A lower bound from overlapping impurity models for a 12-site piece of the triangular lattice in the attractive Hubbard model

The sites, with one orbital each, lie on a triangular grid:

 1   2   3   4
   5   6   7   8
             9  10  11
                  12

The 20 nearest-neighbour bonds are 1–2–3–4, 5–6–…–12, 1–5, 2–5, 2–6, 3–6, 3–7, 4–7, 4–8, 7–9, 8–10 and 10–12. The Hamiltonian is H = −t Σ hᵢⱼ + U Σ nᵢ↑nᵢ↓, where hᵢⱼ = Σσ (c†ᵢσ cⱼσ + h.c.) hops along a bond. Here t = −1 and U = −3, so energies are in units of |t|.

We bound E₀, the lowest energy of this finite lattice model with 14 electrons, by writing H as small impurity models plus free electrons.

Bounds are rounded outwards (lower ones down, upper ones up, after a tiny safety margin that can shift even round values). Gaps and their percentages come from the printed numbers.

The one-electron levels are −2.148, −1.942, −1.522, −1.352, −1, −0.789, −0.543, 0.119, 0.830, 1.898, 2.745 and 3.703, so 14 free electrons close a shell below a gap of 0.662. The best determinant found gives −31.466 and a Lanczos vector of spin 0 over 627,264 determinants gives E₀ ≤ −32.615. The difference, 1.149, serves as the correlation energy.

Let P be the spin-summed density matrix of free electrons at a temperature τ. For τ = 0.7, the best of seven tried for single sites, the chemical potential is 0.16 and the occupations, each rounded from its full value, are 1.93, 1.91, 1.83, 1.79, 1.68, 1.59, 1.46, 1.03, 0.56, 0.15, 0.05 and 0.01. In P, site i is tied to just one other orbital, its bath fᵢ ∝ Σ Pᵢⱼcⱼ over j ≠ i. Since −3n↑n↓ = −1.5(n − 1)² − 1.5(n − 1), we take from H, for each site, the two-orbital piece −1.5(nᵢ − 1)² − vΣσ(c†ᵢσfᵢσ + h.c.) + a(nᵢ − 1) + b(Σσ f†ᵢσfᵢσ − 1), with fᵢ normalized. What remains has no interaction, and the lowest energies of all the parts add up to a lower bound, although the fᵢ overlap. A piece's lowest energy is taken over all electron numbers. Below, fᵢ is row i of 100P, rounded and without its smallest entries, for the first of the equivalent sites; v, a and b are tuned; and the slack is the piece's mean in the symmetry-averaged trial state less its bound.

sites | fᵢ ∝ | v | a | b | energy ≥ | slack
1 | −46c₅ − 42c₂ + 9c₇ + 7c₃ + 4c₆ − 4c₈ | 0.51 | 0.21 | 0.19 | −2.0167 | 0.087
2 | −42c₁ − 42c₅ − 37c₆ − 33c₃ + 7c₈ + 4c₄ + 4c₉ + 3c₇ | 0.65 | 0.29 | 0.5 | −2.2928 | 0.119
3 | −39c₄ − 38c₆ − 36c₇ − 33c₂ + 10c₉ + 8c₁₀ + 7c₁ + 6c₅ + 5c₈ − 3c₁₁ − 3c₁₂ | 0.48 | 0.13 | 0.19 | −1.9744 | 0.145
4 | −39c₃ − 38c₇ − 37c₈ + 9c₅ + 7c₉ + 6c₁₀ + 5c₆ + 4c₂ | 0.49 | 0.25 | 0.24 | −1.9901 | 0.110
5 | −46c₁ − 42c₂ − 35c₆ + 9c₄ + 6c₃ + 4c₇ | 0.51 | 0.23 | 0.31 | −2.0401 | 0.132
6 | −38c₃ − 37c₂ − 35c₅ − 33c₇ + 8c₈ + 5c₄ + 4c₁ + 4c₁₀ | 0.63 | 0.31 | 0.4 | −2.2248 | 0.131
7 | −38c₄ − 36c₃ − 35c₈ − 34c₉ − 33c₆ + 9c₁ + 6c₁₁ + 6c₁₂ + 4c₅ + 3c₂ | 0.61 | 0.17 | 0.35 | −2.2167 | 0.126
8 | −44c₉ − 37c₄ − 36c₁₀ − 35c₇ + 8c₆ + 7c₂ + 5c₃ − 4c₁ + 4c₁₁ + 4c₁₂ | 0.64 | 0.14 | 0.29 | −2.2561 | 0.108
9 | −44c₈ − 39c₁₀ − 34c₇ + 10c₃ + 7c₄ + 5c₁₁ + 5c₁₂ + 4c₂ | 0.48 | 0.24 | 0.23 | −1.9701 | 0.108
10 | −44c₁₁ − 44c₁₂ − 39c₉ − 36c₈ + 8c₃ + 6c₄ + 4c₆ | 0.76 | 0.23 | 0.43 | −2.4747 | 0.105
11, 12 | −53c₁₂ − 44c₁₀ + 6c₇ + 5c₉ + 4c₈ − 3c₃ | 0.55 | 0.12 | 0.18 | −2.0862 | 0.060

The 12 pieces add up to at least −25.6289. H's one-body matrix less theirs has eigenvalues e = −1.507, −1.348, −0.924, −0.822, −0.402, −0.386, −0.380, −0.377, −0.376, −0.296, −0.064 and 0.951, and the remainder is Σ e(n − 1) over those orbitals, plus (U/2)(14 − 12) = −3. With 14 electrons Σ e(n − 1) is at least −5.607, so E₀ ≥ −3 − 5.607 − 25.6289 = −34.2359. The 12 pieces' slacks add up to 1.291, which is 80% of the 1.6209 between this and the upper bound. The pieces take so much hopping that the gap at the Fermi level shrinks from 0.662 to almost nothing in the remainder.

With P unrounded, τ sets how far the baths reach. A piece can also be a bond with its baths (orthogonalized to it and each other), any one-body terms and tuned shares of U. Each bound is found and verified in about 0.2 s for sites and 2.4 s for bonds, and gaps are shares of the correlation energy.

τ | neighbours' share of Σ Pᵢⱼ², i ≠ j | E₀ ≥ from 12 sites | gap | E₀ ≥ from 20 bonds | gap
0.1 | 82% | −34.844 | 194% | −33.445 | 72%
0.2 | 86% | −34.526 | 166% | −33.460 | 74%
0.3 | 90% | −34.406 | 156% | −33.465 | 74%
0.5 | 94% | −34.307 | 147% | −33.409 | 69%
0.7 | 97% | −34.245 | 142% | −33.352 | 64%
1 | 99% | −34.258 | 143% | −33.325 | 62%
2 | 99.9% | −34.443 | 159% | −33.391 | 68%

Without baths, the bounds and gaps are −39.591 (607%) for sites, −37.593 (433%) for bonds and −35.725 (271%) for triples. At best, −33.325 ≤ E₀ ≤ −32.615. At other U, the best of those temperatures give:

U | best determinant | E₀ ≤ | τ | E₀ ≥ from sites | gap | τ | E₀ ≥ from bonds | gap
−0.5 | −20.6772 | −20.7141 | 0.1 | −20.7992 | 231% | 0.1 | −20.7455 | 85%
−1 | −22.775 | −22.921 | 0.1 | −23.246 | 223% | 0.1 | −23.035 | 78%
−2 | −27.032 | −27.595 | 0.2 | −28.656 | 188% | 0.1 | −28.011 | 74%
−4 | −36.259 | −37.966 | 1 | −40.026 | 121% | 1 | −38.843 | 51%
−8 | −60.006 | −61.908 | 2 | −64.484 | 135% | 2 | −62.826 | 48%